Ground-space overlaps and the gap of a qutrit chain with a matrix-product ground state

On an infinite chain with the states |0⟩, |1⟩, |2⟩, Ω has amplitudes ⋯A(s₁)A(s₂)⋯, where
A(0) = [[2,0], [0,2]]
A(1) = [[1,0], [0,−2]]
A(2) = [[0,1], [−2,0]]
In H = Σhᵢ, each h projects 2 adjacent sites on the kernel of their density matrix in Ω. Bound the bulk gap Δ.

All bounds are rounded outwards (lower ones down, upper ones up). Percentages come from the printed bounds.

The entries of A(s₁)A(s₂) give the 2-site states that occur in Ω:
(1,1): 4|00⟩ + 2|01⟩ + 2|10⟩ + |11⟩ − 2|22⟩
(1,2): 2|02⟩ + |12⟩ + 2|20⟩ − 2|21⟩
(2,1): −4|02⟩ + 4|12⟩ − 4|20⟩ − 2|21⟩
(2,2): 4|00⟩ − 4|01⟩ − 4|10⟩ + 4|11⟩ − 2|22⟩
They span 4 of 9 dimensions. Products of length 2 span all 2×2 matrices and 3 sites have exactly 4 zero-energy states. So on any longer stretch those differ only by their end indices, and Ω is the infinite chain's only one.

Lower bounds. Let εₘ be the least nonzero level of m consecutive terms with open ends. Terms more than 1 apart commute, so their products are ≥ 0, and ‖h‖ ≤ 1. Squaring the block and adding its translates, as Knabe did, then gives Δ ≥ (mεₘ − 1)/(m − 1). Gosset and Mozgunov's weights j(m + 1 − j) on the terms give (35/32)(ε₅ − 1/7) at m = 5. A semidefinite program also finds a γ for which H² − γH splits into positive m-term pieces and positive distant products, so Δ ≥ γ.
m | largest matrix | εₘ ≥ | Knabe | Gosset–Mozgunov | unknowns in the program | γ | seconds
2 | 14 | 0.3701 | none | none | 9 | fails (≈ −0.11) | 0.02
3 | 41 | 0.3061 | none | 0.00847 | 144 | 0.149 | 0.06
4 | 122 | 0.2683 | 0.0244 | 0.0813 | 1521 | 0.1813 | 1
5 | 365 | 0.2458 | 0.0572 | 0.112 | – | not run | 0.1

The transfer map E(X) = ΣA(s)XA(s)ᵀ is [[5,1], [4,8]] on X₁₁,X₂₂ and [[2,−2], [−2,2]] on X₁₂,X₂₁. From x(x − 4)²(x − 9) = 0 its top eigenvalue is λ = 9, with left eigenvector L = diag(1, 1) and right R = diag(1, 4). The next in modulus is 4, so the correlation length is 1.23.

Inner products of n-site ground states are entries of Eⁿ, here block by block:
E²: [[29,13], [52,68]]; [[8,−8], [−8,8]]
E³: [[197,133], [532,596]]; [[32,−32], [−32,32]]
E⁴: [[1517,1261], [5044,5300]]; [[128,−128], [−128,128]]
E⁵: [[12629,11605], [46420,47444]]; [[512,−512], [−512,512]]
They fix δ = ‖G_XY G_YZ − G_XYZ‖, where G projects on the zero-energy states of adjacent stretches X, Y, Z. Following Fannes, Nachtergaele and Werner, cover the chain by blocks XY of m terms, s = |X| = |Z| sites apart. Each is at least εₘ(1 − G), and those projectors add up to an operator with gap at least 1 − 2δ. Averaging over the s placements gives Δ ≥ (s/m)εₘ(1 − 2δ):
2+1+2 sites: δ ≤ 0.595, no bound
2+2+2 sites: δ ≤ 0.26, Δ ≥ (2/3)·0.3061·0.48 ≥ 0.0979
3+2+3 sites: δ ≤ 0.251, Δ ≥ (3/4)·0.2683·0.498 ≥ 0.100
3+3+3 sites: δ ≤ 0.111, Δ ≥ (3/5)·0.2458·0.778 ≥ 0.114
Nachtergaele's martingale method instead sorts an excitation by the leftmost site Z at which it leaves the ground space. If YZ has n sites and m terms, X is infinite and δ√n < 1, then Δ ≥ εₘ(1 − δ√n)²/m:
∞+2+1 sites: δ ≤ 0.232, δ√3 ≤ 0.402, Δ ≥ 0.3701·0.598²/2 ≥ 0.0661
∞+3+1 sites: δ ≤ 0.106, δ√4 ≤ 0.212, Δ ≥ 0.3061·0.788²/3 ≥ 0.0633
∞+4+1 sites: δ ≤ 0.048, δ√5 ≤ 0.108, Δ ≥ 0.2683·0.892²/4 ≥ 0.0533
∞+5+1 sites: δ ≤ 0.0216, δ√6 ≤ 0.053, Δ ≥ 0.2458·0.947²/5 ≥ 0.0440

One site has density matrix [[20,−14,0], [−14,17,0], [0,0,8]]/45. A single mode Σₓe^(ikx)(Oₓ − ⟨O⟩)Ω is orthogonal to Ω, so Δ is at most its energy f/S, where f and S are the Fourier sums over all x of ⟨O₀†HOₓ⟩ and of the connected Cₓ = ⟨O₀†Oₓ⟩:
O | ⟨O⟩ | C₀, C₁, C₂ | f | k | S | Δ ≤
|0⟩⟨0| | 4/9 | 20/81, 0, 0 | 0.436 − 0.0580 cos k | 0 | 20/81 | 1.54
|0⟩⟨1| | −14/45 | 569/2025, 16/225, 64/2025 | 0.382 + 0.0458 cos k | 0 | 0.537 | 0.797
|0⟩⟨2| | 0 | 8/45, 32/405, 16/405 | 0.163 + 0.0460 cos k | 0 | 968/2025 | 0.438
|1⟩⟨0| | −14/45 | 704/2025, 16/225, 64/2025 | 0.440 + 0.0445 cos k | 0 | 0.604 | 0.803
|1⟩⟨1| | 17/45 | 476/2025, 4/225, 16/2025 | 0.357 − 0.0625 cos k | 0 | 0.299 | 0.985
|1⟩⟨2| | 0 | 8/45, −16/405, 4/405 | 7808/40545 − (36352/364905) cos k | 0 | 272/2025 | 200/289
|2⟩⟨0| | 0 | 4/9, 32/405, 16/405 | 0.4333 + 0.03823 cos k | 0 | 0.7447 | 0.634
|2⟩⟨1| | 0 | 17/45, −16/405, 4/405 | 808/2385 − 0.1446 cos k | 0 | 677/2025 | 0.581
|2⟩⟨2| | 8/45 | 296/2025, 4/225, 16/2025 | 0.20284 − 0.038848 cos k | 0 | 0.21017 | 0.781
Optimizing a plane wave of one tensor that replaces the A's on 1, 2, 3, 4, 5 sites (8, 24, 72, 216, 648 parameters, 2 s) gives Δ ≤ 0.193, 0.1889, 0.1885, 0.1885, 0.1885 at k = 0.

So 0.1813 ≤ Δ ≤ 0.1885, a width of 3.8% of the upper bound. Overlapping blocks reach 60% of the upper bound, and the martingale method 35%.